A strict-correlation bound on the ground state of seven electrons hopping on 7 sites of a face-centred cubic lattice

A finite lattice model has seven spin-½ electrons, at most two per site. With coordinates in units of 1/√2, the sites are A (0,1,0), B (2,1,0), C (1,1,1), D (3,1,1), E (2,1,2), F (4,1,2), G (2,0,3). The Coulomb pair energy 120/r is rounded to w = 120, 85, 69, 60, 54, 45, 38 at squared distances r² = 1, 2, 3, 4, 5, 7, 10. A pair on one site has w = 180. A trap 36r² around E gives the rounded site energies v = A 144, B 72, C 36, D 36, E 0, F 72, G 36. With n_i counting the particles on site i, the Hamiltonian is Ĥ = T + Σ v_i n_i + W, where W is the total repulsion and T hops with amplitude −t = −50 along the bonds AC, BC, BD, CE, DE, DF, EG. E₀ is its lowest eigenvalue.

Bounds are rounded outwards (lower ones down, upper ones up). Gaps come from the printed numbers.

The pair energies are
    A   B   C   D   E   F   G
A 180  85 120  54  60  38  45
B     180 120 120  85  60  54
C         180  85 120  54  69
D             180 120 120  69
E                 180  85 120
F                     180  69
G                         180

Upper bounds. Without hopping, the best configuration (list of occupied sites) is ABCFFGG, with repulsion 1601 and site energy 468, so E₀ ≤ 2069. A trial vector from diagonalizing 1225 states of least |S_z| gives E₀ ≤ 1777.51, with ⟨n⟩ = A 1.08, B 0.86, C 0.86, D 0.70, E 0.52, F 1.39, G 1.59. Gaps are relative to the 291.49 that hopping gains.

Lower bounds. For any potential u, Ĥ = (T + Σ (v_i + u_i) n_i) + (W − Σ u_i n_i). The first part describes free fermions, and is at least the sum of its lowest filled levels, which are rounded down here. The second is classical, and is at least its minimum over the 393 configurations.
1. Take u = 0. The filled levels sum to −2·85.77 + 2·0.73 + 2·9.80 + 71.35 = −79.13. The classical minimum is 1546, at AABFFGG. So E₀ ≥ 1466.87 (gap 107%).
2. Take u = −v, which leaves bare hopping. The filled levels sum to −2·116.73 − 2·50.00 − 2·37.10 + 0.00 = −407.66. The classical minimum is 1601 + 468 = 2069, at ABCFFGG. So E₀ ≥ 1661.34 (gap 40%).
3. Take the mean field of the trial occupations, Σ_{j≠i} w_ij ⟨n_j⟩ + 90⟨n_i⟩, rounded and shifted: u = (0, 103, 150, 170, 214, 35, 37). The filled levels sum to 2·47.81 + 2·76.65 + 2·97.66 + 146.24 = 590.48. The classical minimum is 1752 − 709 = 1043, at ABCDEFG. So E₀ ≥ 1633.48 (gap 49%).
4. Maximize over u, which is Kohn–Sham theory with the strictly correlated functional, and round: u = (0, 68, 117, 143, 190, 61, 86). The filled levels sum to 2·43.20 + 2·99.84 + 2·101.95 + 139.22 = 629.20. The classical minimum is 1752 − 665 = 1087, at ABCDEFG (tied with ABCDFGG, ABCEFFG and ABDEFGG). So E₀ ≥ 1716.20 (gap 21%).

Before u is rounded, mixtures of the free ground states and of the classical minima share one density, A 1.00, B 1.00, C 0.93, D 0.72, E 0.55, F 1.28, G 1.53 (uncertified; rounding makes them total 7.01). The determinant of the filled levels is itself a trial state, with energy at most 1799.3. The gap of 61.31 has two sources: the trial vector lies 13.72 above step 4's sum of levels and 47.59 above its classical minimum. Eight of the vector's likeliest configurations are
configuration | repulsion W | Σu | W − Σu above its minimum | probability
ABCDFGG | 1648 | 561 | 0 | 0.119
ABCFFGG | 1601 | 479 | 35 | 0.088
ABCEFFG | 1670 | 583 | 0 | 0.067
ABCDEFG | 1752 | 665 | 0 | 0.064
AABDFGG | 1578 | 444 | 47 | 0.033
ACCDFGG | 1732 | 610 | 35 | 0.025
ACDDFGG | 1732 | 636 | 9 | 0.024
AABDEFG | 1646 | 548 | 11 | 0.024

Changing the hopping, with u optimized anew and each gap relative to that hopping's gain:
t | E₀ ≥, with u = 0 | E₀ ≥, best u | E₀ ≤ | gap
2 | 1725.0 | 2061.85 | 2067.46 | 364%
8 | 1712.0 | 2027.47 | 2049.30 | 111%
20 | 1657.3 | 1941.24 | 1984.92 | 52%
50 | 1466.8 | 1716.20 | 1777.51 | 21%
80 | 1249.8 | 1480.25 | 1551.23 | 14%
200 | 295.4 | 511.13 | 602.77 | 6.3%